Weighted Anderson clusters for a spin-(½, ½, 1) Heisenberg strip with three sites, one triangle and two squares per cell

Each cell n ∈ ℤ has spins aₙ, bₙ and cₙ of lengths ½, ½ and 1 (ħ = 1), and

H = Σₙ [aₙ·bₙ + aₙ·cₙ + aₙ·aₙ₊₁ + bₙ·cₙ + bₙ·bₙ₊₁ + cₙ·aₙ₊₂].

Bound the ground-state energy per cell, e, by sharing each coupling among its copies in a finite cluster, equally and then optimally.

Gaps come from the printed, rounded bounds.

If the translates of K add up to H, then e is at least K's lowest level. All bounds are verified and rounded outwards. On the consecutive sites c₁, a₂, b₂, c₂, a₃, b₃ (written c₁…b₃), equal shares give

K = (1/2) (a₂·b₂ + a₃·b₃) + a₂·c₂ + a₂·a₃ + b₂·c₂ + b₂·b₃ + c₁·a₃.

The sectors of K begin at −3.160 for total spin 0 (6 multiplets), −3.20403 for 1 (13), −2.341 for 2 (11), −0.301 for 3 (5) and 2.25 for 4 (1). So e ≥ −3.205.

The lowest multiplet has ⟨a₂·b₂⟩ = 0.18 and ⟨a₃·b₃⟩ = −0.14. To first order, moving part of a positive coupling to a copy with a higher mean raises the level. Optimizing and rounding gives

K = 1.25 a₂·b₂ − 0.25 a₃·b₃ + a₂·c₂ + a₂·a₃ + b₂·c₂ + b₂·b₃ + c₁·a₃.

The sectors of K begin at −3.15101 for total spin 0, −3.051 for 1, −2.373 for 2, −0.640 for 3 and 2.25 for 4. So e ≥ −3.152.

Matrix-product states of bond dimension χ give e ≤ −2.089 (χ = 2), −2.332 (χ = 4), −2.428 (χ = 8), −2.452 (χ = 16), −2.457 (χ = 32) and −2.459 (χ = 48). For 9 of the 16 clusters tried, picked by their results, the table has the lower bound with equal shares, that level's total spin, and the bound with optimized shares. A gap is the distance to −2.459 as a fraction of |e| ≈ 2.459.

cluster | spins | states | equal shares | total spin | gap | optimized | gap | time
b₁…a₃ | 6 | 144 | −3.156 | 0 | 28% | −3.151 | 28% | 0.05 s
c₁…c₃ | 7 | 432 | −2.873 | 1 | 17% | −2.779 | 13% | 0.08 s
a₁…b₃ | 8 | 576 | −2.910 | 1 | 18% | −2.828 | 15% | 0.1 s
b₁…c₃ | 8 | 864 | −2.800 | ½ | 14% | −2.662 | 8.3% | 0.2 s
c₁…a₄ | 8 | 864 | −2.783 | 3/2 | 13% | −2.704 | 10% | 0.2 s
b₁…a₄ | 9 | 1728 | −2.739 | 1 | 11% | −2.586 | 5.2% | 0.3 s
b₁…b₄ | 10 | 3456 | −2.732 | 3/2 | 11% | −2.578 | 4.8% | 0.4 s
b₁…c₄ | 11 | 10368 | −2.654 | ½ | 7.9% | −2.571 | 4.6% | 2 s
c₁…a₅ | 11 | 10368 | −2.673 | ½ | 8.7% | −2.567 | 4.4% | 2 s

So −2.567 ≤ e ≤ −2.459. The lower bound comes from the row c₁…a₅, by a separate certificate that is not printed. Optimized, b₁…a₄ already beats the −2.654 of eleven spins with equal shares.

On c₁…a₅, the rounded shares below, listed from left to right, prove e ≥ −2.571. This cluster's −2.567 in the table above uses the shares before rounding. At the optimum, some state of the lowest level gives all copies of a term one mean. The means are uncertified.

term | copies' means at equal shares | new shares | common mean at the optimum | trial state
aₙ·bₙ | 0.19, 0.12, 0.18 | 0.35, 0.18, 0.47 | 0.171 | 0.162
aₙ·cₙ | −0.88, −0.54, −0.67 | 0.13, 0.52, 0.35 | −0.627 | −0.580
aₙ·aₙ₊₁ | −0.28, −0.26, −0.28 | 0.28, 0.5, 0.22 | −0.265 | −0.269
bₙ·cₙ | −0.70, −0.62, −0.86 | 0.21, 0.69, 0.1 | −0.792 | −0.783
bₙ·bₙ₊₁ | −0.42, −0.35 | 0.54, 0.46 | −0.317 | −0.294
cₙ·aₙ₊₂ | −0.76, −0.63, −0.89 | 0.46, 0.39, 0.15 | −0.737 | −0.696

Periodic rings have the uncertified energies per cell −2.0810 for 3 cells (above [−2.567, −2.459]) and −2.5398 for 4 (inside).

With coupling J on cₙ·aₙ₊₂, the cluster c₁…b₃ has these rounded best shares. The upper bounds use χ ≤ 16.

J | equal-share bound | shares of aₙ·bₙ | e ≥ | e ≤
0.25 | −2.524 | 7/6, −1/6 | −2.480 | −2.052
0.5 | −2.741 | 1.25, −0.25 | −2.693 | −2.153
1.5 | −3.685 | 1.25, −0.25 | −3.629 | −2.833
2 | −4.173 | 1.25, −0.25 | −4.116 | −3.266